C₂¹¹⁺ at a bond length of 5, lowest δg state: bounding the mean inverse distance from a nucleus from both sides by a moment bootstrap

An electron moves around two fixed nuclei on the z axis: A, of charge 6, at z = −2.5, and B, of charge 6, at z = 2.5. Its distances are a from A and b from B. E is the lowest level with angular momentum 2 about the z axis. In atomic units, without the constant Coulomb energy between A and B,
  H = −∇²/2 + V, with V = −6/a − 6/b.
Take it as known from a trial state that E ≤ −3.19728. The trial state's other means are not bounds, however. The task is to bound the mean inverse distance from a nucleus in the exact state, without a basis set.

The configurations are |a − b| ≤ 5 ≤ a + b. Let c = (a² + b² − 25)/(2ab), the cosine of the angle between the directions to A and B. The lowest state is unique and has no nodes beyond those that its symmetry forces, so it is χ times a function of a and b that is symmetric in a and b, where χ = (x + iy)². As ∇²χ = 0, ∇²(χf) = χΔf, where Δf = ∇²f + 2∇χ·∇f/χ. Then
  |∇a|² = 1, |∇b|² = 1, ∇a·∇b = c, Δa = 6/a, Δb = 6/b.
The quantity to bound is the mean of O = 1/(2a) + 1/(2b). In the trial state, which comes from a large variational calculation, this mean is about 0.427 (computed).

Let ψ be the lowest state, ⟨X⟩ the mean of X with weight |ψ|², and g = ∇ ln(ψ/χ). For any function f, ⟨f(H − E)⟩ = 0, which after integrating by parts reads
  ⟨f|g|²/2 + f(V − E) − Δf/4⟩ = 0.
For any vector field Y, integrating by parts gives
  ⟨Y·g + div Y/2⟩ = 0,
where div includes the weight |χ|², so that div(h∇v) = ∇h·∇v + hΔv. Here Y and ∇f must stay bounded near the charges, have no jumps, and grow at most like a power, so that no boundary term is left. The bootstrap keeps a few of these identities, forgets that they come from a wave function, and allows any probability distribution of the configuration and of g that satisfies them. The bound is the most extreme mean of any allowed distribution. An identity that this distribution already satisfies can't improve it alone. One that it violates may not either, if other distributions tie with it. To prove a bound, add the identities with multipliers, so that f and Y become sums. Completing the square in g gives
  ⟨f(V − E) − Δf/4 + div Y/2 − |Y|²/(2f)⟩ ≤ 0, provided that f ≥ 0.
As f ≥ 0, this stays true with E raised to −3.19728. Call the function in these brackets U. Then if O + U ≥ C everywhere, ⟨O⟩ ≥ C, and if O − U ≤ C everywhere, ⟨O⟩ ≤ C. “Proved” means that this was verified rigorously for all configurations by Bernstein subdivision. Proved bounds are rounded outwards. Limits are for ε → 0⁺, and a vanishing probability can still add to a mean that is large there. The distributions are rounded, so they meet even the kept identities only to within about 3% of their terms.

Each round scans a list of 16 simple identities for single additions, taking each f with its matching Y. It also looks for groups, by adding all the identities up to some degree and, if they gain, dropping the least useful in turn. It sets aside additions that gain too little, are numerically doubtful, or would bring more than 6 new identities or 14 in all. Of the rest it keeps the one with the largest estimate of ln(old gap/new gap)/(n + 1), even if another has a better bound. Here n is the number of identities added, and the gap is to the trial state's mean of O. Any other additions shown are picked afterwards, and only if their bounds are worse and don't nearly tie. The tests on the distributions also come afterwards, and play no part in the choice.

First the lower bound. Start with (1) and (2):
  (1) f = 1: ⟨|g|²⟩/2 − 6⟨1/a⟩ − 6⟨1/b⟩ − E = 0.
  (2) Y = ∇a + ∇b: ⟨∇a·g⟩ + ⟨∇b·g⟩ + 3⟨1/a⟩ + 3⟨1/b⟩ = 0.
With f = 0.108 and Y = 0.05∇a + 0.05∇b, ⟨O⟩ ≥ 0.299 is proved.
The allowed distribution with the smallest ⟨O⟩ is about this one (computed), which no wave function has:
  probability 0.934 at a = 7, b = 2 (on the axis, on the side of B), with g = −0.463∇a − 0.463∇b
  probability 0.066 at a = 1/ε + 5, b = 1/ε (far away, on the axis, on the side of B), with g = −0.463∇a − 0.463∇b

Round 1. Some of the candidate identities, tested on this distribution with E = −3.19728:
  (3) f = a² + b²: ⟨(a² + b²)|g|²⟩/2 − 7 − 6⟨a²/b⟩ − 6⟨a⟩ − 6⟨b²/a⟩ − 6⟨b⟩ − E⟨a² + b²⟩ = 0.
    Here the left side tends to +∞.
  (4) Y = a²∇b + b²∇a: ⟨b²∇a·g⟩ + ⟨a²∇b·g⟩ + 3⟨a²/b⟩ + 3⟨b²/a⟩ + ⟨ac⟩ + ⟨bc⟩ = 0.
    Here the left side tends to −∞.
  (5) Y = a²∇a + b²∇b: ⟨a²∇a·g⟩ + ⟨b²∇b·g⟩ + 4⟨a⟩ + 4⟨b⟩ = 0.
    Here the left side tends to −∞.
  (6) f = a³ + b³: ⟨(a³ + b³)|g|²⟩/2 − 6⟨a⟩ − 6⟨b⟩ − 6⟨a³/b⟩ − 6⟨a²⟩ − 6⟨b³/a⟩ − 6⟨b²⟩ − E⟨a³ + b³⟩ = 0.
    Here the left side tends to +∞.
  (7) Y = a³∇a + b³∇b: ⟨a³∇a·g⟩ + ⟨b³∇b·g⟩ + 9⟨a²⟩/2 + 9⟨b²⟩/2 = 0.
    Here the left side tends to −∞.
  (8) f = a + b: ⟨(a + b)|g|²⟩/2 − 3⟨1/a⟩/2 − 3⟨1/b⟩/2 − 12 − 6⟨a/b⟩ − 6⟨b/a⟩ − E⟨a + b⟩ = 0.
    Here the left side tends to +∞.
  (9) Y = a∇b + b∇a: ⟨b∇a·g⟩ + ⟨a∇b·g⟩ + 3⟨a/b⟩ + 3⟨b/a⟩ + ⟨c⟩ = 0.
    Here the left side tends to −∞.
  (10) Y = a∇a + b∇b: ⟨a∇a·g⟩ + ⟨b∇b·g⟩ + 7 = 0.
    Here the left side tends to −∞.
  (11) f = ab: ⟨ab|g|²⟩/2 − 3⟨a/b⟩/2 − 3⟨b/a⟩/2 − 6⟨a⟩ − 6⟨b⟩ − ⟨c⟩/2 − E⟨ab⟩ = 0.
    Here the left side tends to +∞.
  (12) Y = ab∇a + ab∇b: ⟨ab∇a·g⟩ + ⟨ab∇b·g⟩ + ⟨a(7 + c)⟩/2 + ⟨b(7 + c)⟩/2 = 0.
    Here the left side tends to −∞.
  (13) Y = a³∇b + b³∇a: ⟨b³∇a·g⟩ + ⟨a³∇b·g⟩ + 3⟨a³/b⟩ + 3⟨b³/a⟩ + 3⟨a²c⟩/2 + 3⟨b²c⟩/2 = 0.
    Here the left side tends to −∞.
Adding identities to those kept so far would give (computed):
  (3), (4) and (5): ⟨O⟩ ≥ 0.381
  (8), (9) and (10): ⟨O⟩ ≥ 0.369
  (11) and (12): ⟨O⟩ ≥ 0.318
  (6), (7) and (13): ⟨O⟩ ≥ 0.385
Keep (6), (7) and (13). Leaving one of them out would give, for example (computed):
  (6) and (7) alone: ⟨O⟩ ≥ 0.306
  (6) and (13) alone: ⟨O⟩ ≥ 0.380
With f = 0.194 + 0.00221a³ + 0.00221b³ and Y = (0.149 + 0.0005a³ + 0.005b³)∇a + (0.149 + 0.005a³ + 0.0005b³)∇b, ⟨O⟩ ≥ 0.384 is proved.
One more round was tried, but did not end in a better proved bound.

Now the upper bound. Start with (1) and (2).
With f = 0.116 and Y = 0.4∇a + 0.4∇b, ⟨O⟩ ≤ 2.39 is proved.
The allowed distribution with the largest ⟨O⟩ is about this one (computed), which no wave function has:
  probability 1 at a = 7, b = 2 (on the axis, on the side of B), with g = −3.45∇a − 3.45∇b
  probability 4.1ε at a = 5 + ε, b = ε (at B), with g = −3.45∇a − 3.45∇b

Round 1. Some of the candidate identities, tested on this distribution with E = −3.19728:
  (6) as above.
    Here the left side is 8360 − 40 − 10 − 4100 − 290 − 7 − 20 + 1120 ≈ 5010.
  (7) as above.
    Here the left side is −2370 − 60 + 220 + 20 ≈ −2190.
  (8) as above.
    Here the left side is 214 − 0.2 − 7 − 12 − 144 − 2 + 29 ≈ 78.
  (9) as above.
    Here the left side is −13.8 − 48.3 + 72.0 + 0.9 + 1.0 ≈ 11.8.
  (10) as above.
    Here the left side is −48.3 − 13.8 + 7.0 ≈ −55.1.
  (11) as above.
    Here the left side is 333 − 36 − 0.4 − 42 − 12 − 0.5 + 45 ≈ 287.
  (12) as above.
    Here the left side is −96.6 − 96.6 + 28.0 + 8.0 ≈ −157.2.
  (13) as above.
    Here the left side is −60 − 2370 + 2050 + 3 + 70 + 6 ≈ −300.
Adding identities to those kept so far would give (computed):
  (8), (9) and (10): ⟨O⟩ ≤ 0.54
  (11) and (12): no gain (meaning under about 1% of what is left to gain)
  (6), (7) and (13): ⟨O⟩ ≤ 0.51
Keep (6), (7) and (13). Leaving one of them out would give, for example (computed):
  (6) and (7) alone: ⟨O⟩ ≤ 1.26
With f = 0.0029 + 0.00363a³ + 0.00363b³ and Y = (0.08 + 0.001a³ + 0.008b³)∇a + (0.08 + 0.008a³ + 0.001b³)∇b, ⟨O⟩ ≤ 0.509 is proved.
The allowed distribution with the largest ⟨O⟩ is about this one (computed), which no wave function has:
  probability 0.949 at a = 4.85, b = 1.41 (on the side of B), with g = −0.51∇a − 2.33∇b
  probability 0.051 at a = 7.3, b = 2.3 (on the axis, on the side of B), with g = −0.39∇a − 2.2∇b
  probability 0.12ε at a = 5 + ε, b = ε (at B), with g = −0.45∇a − 2.37∇b

Round 2. Some of the candidate identities, tested on this distribution with E = −3.19728:
  (8) as above.
    Here the left side is 18.8 − 0.3 − 1.2 − 12.0 − 24.2 − 1.8 + 20.6 ≈ −0.1.
  (9) as above.
    Here the left side is −1.1 − 11.8 + 12.1 + 0.9 + 0.09 ≈ 0.2.
  (10) as above.
    Here the left side is −3.71 − 3.45 + 7.00 ≈ −0.16.
  (14) f = a²b + ab²: ⟨(a²b + ab²)|g|²⟩/2 − 3⟨a²/b⟩/2 − 7⟨a⟩/2 − 3⟨b²/a⟩/2 − 7⟨b⟩/2 − 6⟨a²⟩ − 12⟨ab⟩ − ⟨ac⟩ − 6⟨b²⟩ − ⟨bc⟩ − E⟨a²b + ab²⟩ = 0.
    Here the left side is 145 − 30 − 17 − 0.6 − 5 − 150 − 88 − 0.5 − 13 − 0.2 + 156 ≈ −3.
  (15) Y = a²b∇a + ab²∇b: ⟨a²b∇a·g⟩ + ⟨ab²∇b·g⟩ + 8⟨ab⟩ + ⟨a²c⟩/2 + ⟨b²c⟩/2 = 0.
    Here the left side is −35.0 − 26.6 + 58.8 + 1.8 + 0.2 ≈ −0.8.
  (16) Y = a²b∇b + ab²∇a: ⟨ab²∇a·g⟩ + ⟨a²b∇b·g⟩ + 7⟨a²⟩/2 + 7⟨b²⟩/2 + 2⟨abc⟩ = 0.
    Here the left side is −10.6 − 90.1 + 87.6 + 7.5 + 2.2 ≈ −3.4.
Adding identities to those kept so far would give (computed):
  (8), (9) and (10): ⟨O⟩ ≤ 0.475
  (14), (15) and (16): ⟨O⟩ ≤ 0.468
  (9): ⟨O⟩ ≤ 0.503
Keep (14), (15) and (16). Leaving one of them out would give, for example (computed):
  (14) and (15) alone: ⟨O⟩ ≤ 0.505
With f = 0.115 + 0.00527a³ − 0.0051a²b − 0.0051ab² + 0.00527b³ and Y = (0.163 + 0.0014a³ + 0.001a²b − 0.015ab² + 0.0123b³)∇a + (0.163 + 0.0123a³ − 0.015a²b + 0.001ab² + 0.0014b³)∇b, ⟨O⟩ ≤ 0.469 is proved.
The allowed distribution with the largest ⟨O⟩ is left out, because once rounded it would make an addition that gains look useless.

Round 3. Adding identities to those kept so far would give (computed):
  (3), (5), (9), (10), (11) and (12): ⟨O⟩ ≤ 0.437
  (9): ⟨O⟩ ≤ 0.467
  (4): no gain
  (8), (9) and (10): ⟨O⟩ ≤ 0.464
Keep (3), (5), (9), (10), (11) and (12). Leaving one of them out would give, for example (computed):
  (3), (5), (9), (10) and (12) alone: ⟨O⟩ ≤ 0.464
  (3), (5), (9), (10) and (11) alone: ⟨O⟩ ≤ 0.444
With f = 0.5844 + 0.04a² − 0.15ab + 0.04b² − 0.001896a³ + 0.0066a²b + 0.0066ab² − 0.001896b³ and Y = (0.5452 − 0.26a + 0.32b + 0.075a² − 0.16ab − 0.0063a³ + 0.0164a²b − 0.003ab² + 0.00345b³)∇a + (0.5452 + 0.32a − 0.26b − 0.16ab + 0.075b² + 0.00345a³ − 0.003a²b + 0.0164ab² − 0.0063b³)∇b, ⟨O⟩ ≤ 0.4374 is proved.

Together, 0.384 ≤ ⟨O⟩ ≤ 0.4374.